Moment hierarchy for the spin-1 Heisenberg model on a bond-depleted square lattice, J = (0.3, 1, 0.2, 1)

Spins 1 sit on an infinite square lattice with 2/9 of its bonds removed. Its 2D cell has nine sites (A, B1 to B4, C1 to C4), and C4(0,1) is C4 shifted by (0,1) cells. Each cell's 14 bonds form four symmetry classes:
class 1, J₁ = 0.3: B1–B2, B1–B4, B2–B3, B3–B4 (making squares)
class 2, J₂ = 1: C1–C4, C2–C3 (making dimers)
class 3, J₃ = 0.2: B1–C4(0,1), B2–C3, B3–C1, B4–C2(−1,0) (making dimers)
class 4, J₄ = 1: A–C1, A–C2, A–C3(0,−1), A–C4(1,0) (making four-arm stars)
H = Σ J Sᵢ·Sⱼ counts each bond once, with ħ = 1. Bound the ground-state energy per site, e.

Bounds and proved ranges are rounded outwards (lower ends down, upper ends up). Gaps and percentages come from the printed numbers.

Let c₁, c₂, c₃, c₄ be the means of ⟨S·S⟩ over each class. Then e = (2/15)c₁ + (2/9)c₂ + (4/45)c₃ + (4/9)c₄. Squares give a first bound. Their four-spin terms cancel by S×S = iS, and an unbonded pair is given its extreme S·S.
Let S be A's spin, and L₄ the sum over C1, C2, C3(0,−1), C4(1,0). For U = −5S − L₄ + iS×L₄ and V = 5 + S·L₄,
  0 ≤ U†·U + V² = 75 + 27S·L₄ + 3L₄².
On average S·L₄ = 4c₄ and L₄² ≤ 20, so 108c₄ ≥ −135.
Let S be B1's spin, and L₁ the sum over B2, B4 and L₃ the spin of C4(0,1). For U = −3.22 S − L₁ − 0.29 L₃ + iS×(L₁ + 0.29 L₃) and V = 3.22 + S·(L₁ + 0.29 L₃),
  0 ≤ U†·U + V² = 31.1052 + 16.32 S·L₁ + 5.3505 S·L₃ + 3L₁² + 1.74 L₁·L₃ + 0.2523 L₃².
On average S·L₁ = 2c₁, S·L₃ = c₃, L₁² ≤ 6, L₁·L₃ ≤ 2 and L₃² = 2, so 32.64 c₁ + 5.3505 c₃ ≥ −53.0898.
Let S be C1's spin, and L₂ the spin of C4, L₃ the spin of B3 and L₄ the spin of A. For U = −2.74 S − L₂ − 0.26 L₃ − 0.67 L₄ + iS×(L₂ + 0.26 L₃ + 0.67 L₄) and V = 2.74 + S·(L₂ + 0.26 L₃ + 0.67 L₄),
  0 ≤ U†·U + V² = 22.5228 + 13.44 S·L₂ + 4.0716 S·L₃ + 9.6681 S·L₄ + 3L₂² + 1.56 L₂·L₃ + 4.02 L₂·L₄ + 0.2028 L₃² + 1.0452 L₃·L₄ + 1.3467 L₄².
On average S·L₂ = c₂, S·L₃ = c₃, S·L₄ = c₄, L₂² = 2, L₂·L₃ ≤ 1, L₂·L₄ ≤ 1, L₃² = 2, L₃·L₄ ≤ 1 and L₄² = 2, so 13.44 c₂ + 4.0716 c₃ + 9.6681 c₄ ≥ −38.247.
Multiplying by 0.002641, 0.004085 and 0.01646 and adding gives e ≥ −1.20296 + R, with the remainder R = −0.000002 c₁ + 0.001 c₂ + 0.00002 c₃ + 0.00008 c₄ (rounded away from zero). Since c₁ ≤ 1, c₂ ≥ −2, c₃ ≥ −2 and c₄ ≥ −2, R ≥ −0.00221. So e ≥ −1.2052.

Any state bounds e from above. These repeat a unit along the given cell vectors, perhaps with commuting or disjoint gates on top, so that interval arithmetic can evaluate them on the infinite lattice.
optimized unit | repeated by | e ≤
18 unentangled spins | (1,1) (1,−1) | −0.8888
18 spins with 28 commuting gates exp(−iθSᶻSᶻ), one a bond, in local axes | (1,1) (1,−1) | −1.0573
one 10-site and two 4-site clusters | (1,1) (1,−1) | −1.0408
one 10-site and two 4-site clusters joined by four 3-site gates | (1,1) (1,−1) | −1.0845

The matrix ⟨P†Q⟩ over any list of operators is positive semidefinite in every state. A ground state averaged over symmetries keeps its energy, so entries can be equated under translations and 4 point operations, and many vanish or coincide by spin symmetries and time reversal. Optimizing over the remaining entries, or moments, is a semidefinite program, whose dual certificate is verified in interval arithmetic. Lists are centred on A, B1 and C1, with 1 included, and reach is the sum of an operator's sites' distances from the centre, in bonds. For example, with A, C1, C2 as sites 0 to 2, the matrix's real part, summed over components, includes
P \ Q | S₀ | S₁ | S₂ | iS₀×S₁ | iS₀×S₂
S₀ | 2 | c₄ | c₄ | −c₄ | −c₄
S₁ | c₄ | 2 | ⟨S₁·S₂⟩ | c₄ | 0
S₂ | c₄ | ⟨S₁·S₂⟩ | 2 | 0 | c₄
iS₀×S₁ | −c₄ | c₄ | 0 | 4 − c₄ − ⟨(S₀·S₁)²⟩ | 2⟨S₁·S₂⟩ − Re⟨(S₀·S₁)(S₀·S₂)⟩
iS₀×S₂ | −c₄ | 0 | c₄ | 2⟨S₁·S₂⟩ − Re⟨(S₀·S₁)(S₀·S₂)⟩ | 4 − c₄ − ⟨(S₀·S₂)²⟩

rung | operators added (how many at each centre) | moments | e ≥ | relative gap to −1.0845 | uncertified c₁, c₂, c₃, c₄ | seconds
1 | Sᵢ to reach 1 (5+4+4) | 12 | −1.7778 | 64% | −2.00, −2.00, −2.00, −2.00 | <0.1
2 | Sᵢ to reach 3 (25+17+22) | 92 | −1.7778 | 64% | −2.00, −2.00, −2.00, −2.00 | <0.1
3 | Sᵢ·Sⱼ on bonds to reach 5 (28+19+25) | 243 | −1.7778 | 64% | −2.00, −2.00, −2.00, −2.00 | <0.1
4 | Sᵢ×Sⱼ on bonds to reach 5 (28+19+25) | 520 | −1.1459 | 5.7% | −1.41, −1.51, −0.91, −1.22 | 0.3
5 | rank-2 SᵢSⱼ on bonds to reach 5 (28+19+25) | 520 | −1.1458 | 5.7% | −1.41, −1.51, −0.91, −1.22 | 0.3
6 | products of spins two steps apart to reach 2 (42+24+30) | 1264 | −1.1269 | 3.9% | −1.40, −1.52, −0.87, −1.18 | 1
7 | three-spin products to reach 2 (24+12+12) | 1361 | −1.1240 | 3.6% | −1.40, −1.51, −0.87, −1.18 | 1
8 | Sᵢ to reach 6 (85+70+77); Sᵢ×Sⱼ on bonds to reach 7 (52+35+43); three-spin products to reach 4 (56+40+40) | 4406 | −1.1148 | 2.8% | −1.39, −1.50, −0.86, −1.17 | 36
Rank 2 is the symmetric traceless part of the tensor product, and pairs two steps apart get all three products. Three-spin products live on connected triples, as Sᵢ(Sⱼ·Sₖ) and Sᵢ·(Sⱼ×Sₖ). The levels of a two-arm star require 2c₁ ≥ −3, but rungs 1, 2 and 3 have −4.00, −4.00 and −4.00. Rung 4 has −2.82.

Starting from rung 7's −1.1240, each group of operators is either dropped or extended by one shell, and the extensions' gains were used to choose rung 8:
operators | e ≥ if dropped | next reach (how many) | moments | e ≥ if extended
Sᵢ | −1.1667 | 4 (41+30+36) | 1750 | −1.1220
Sᵢ·Sⱼ on bonds | −1.1330 | 7 (52+35+43) | 1677 | −1.1239
Sᵢ×Sⱼ on bonds | −1.1632 | 7 (52+35+43) | 1993 | −1.1204
rank-2 SᵢSⱼ on bonds | −1.1240 | 7 (52+35+43) | 2309 | −1.1240
products of spins two steps apart | −1.1317 | 4 (114+72+96) | 2708 | −1.1225
three-spin products | −1.1269 | 3 (56+36+40) | 1951 | −1.1214
Dropping Sᵢ costs most, 0.0427 or 108% of that rung's gap. Of the extensions that were run, that of Sᵢ×Sⱼ on bonds gains most, 0.0036 or 9.1% of that rung's gap.

Rung 8 raises the −1.2052 worked out above to −1.1148, with a separate certificate that isn't printed. So −1.1148 ≤ e ≤ −1.0845, which is 0.1957 to 0.2260 below the unentangled state's −0.8888. Quantum Monte Carlo on 900 sites at temperature 1/20 gives an uncertified −1.0960 ± 0.0003, 62% of the way from the lower bound to the upper. Minimizing and maximizing a mean under rung 7 and e ≤ −1.0845 bounds it too.
symmetry-averaged mean | rung 8, uncertified | best trial state | proved range
c₁ | −1.393 | −1.367 | −1.499 to −1.046
c₂ | −1.497 | −1.454 | −1.742 to −1.159
c₃ | −0.856 | −0.728 | not run
c₄ | −1.170 | −1.157 | −1.247 to −1.003
S·S on A–B3 (2 steps) | 0.692 | not run | −0.014 to 0.976
S·S on A–C3 (2 steps) | 0.833 | not run | 0.538 to 0.982
S·S on A–B2 (3 steps) | −0.683 | not run | −1.168 to 0.074
S·S on A–B4 (3 steps) | −0.657 | not run | not run
S·S on A–B1 (4 steps) | 0.656 | not run | not run

At other values of J₄, rung 7 and a state with commuting gates, its repeating unit and angles chosen afresh for each row, give these bounds, beside the rung's uncertified means:
J₄ | e ≥ | e ≤ | relative gap | c₁ | c₂ | c₃ | c₄ | S·S on A–B3
0.25 | −0.7502 | −0.6964 | 7.7% | −1.40 | −1.72 | −0.81 | −0.99 | 0.79
0.5 | −0.8682 | −0.8110 | 7.1% | −1.41 | −1.62 | −0.84 | −1.11 | 0.73
0.75 | −0.9944 | −0.9322 | 6.7% | −1.40 | −1.56 | −0.86 | −1.15 | 0.71
1.25 | −1.2557 | −1.1847 | 6.0% | −1.40 | −1.48 | −0.88 | −1.19 | 0.71
1.5 | −1.3888 | −1.3139 | 5.7% | −1.40 | −1.45 | −0.88 | −1.20 | 0.71
2 | −1.6579 | −1.5756 | 5.2% | −1.39 | −1.40 | −0.89 | −1.22 | 0.71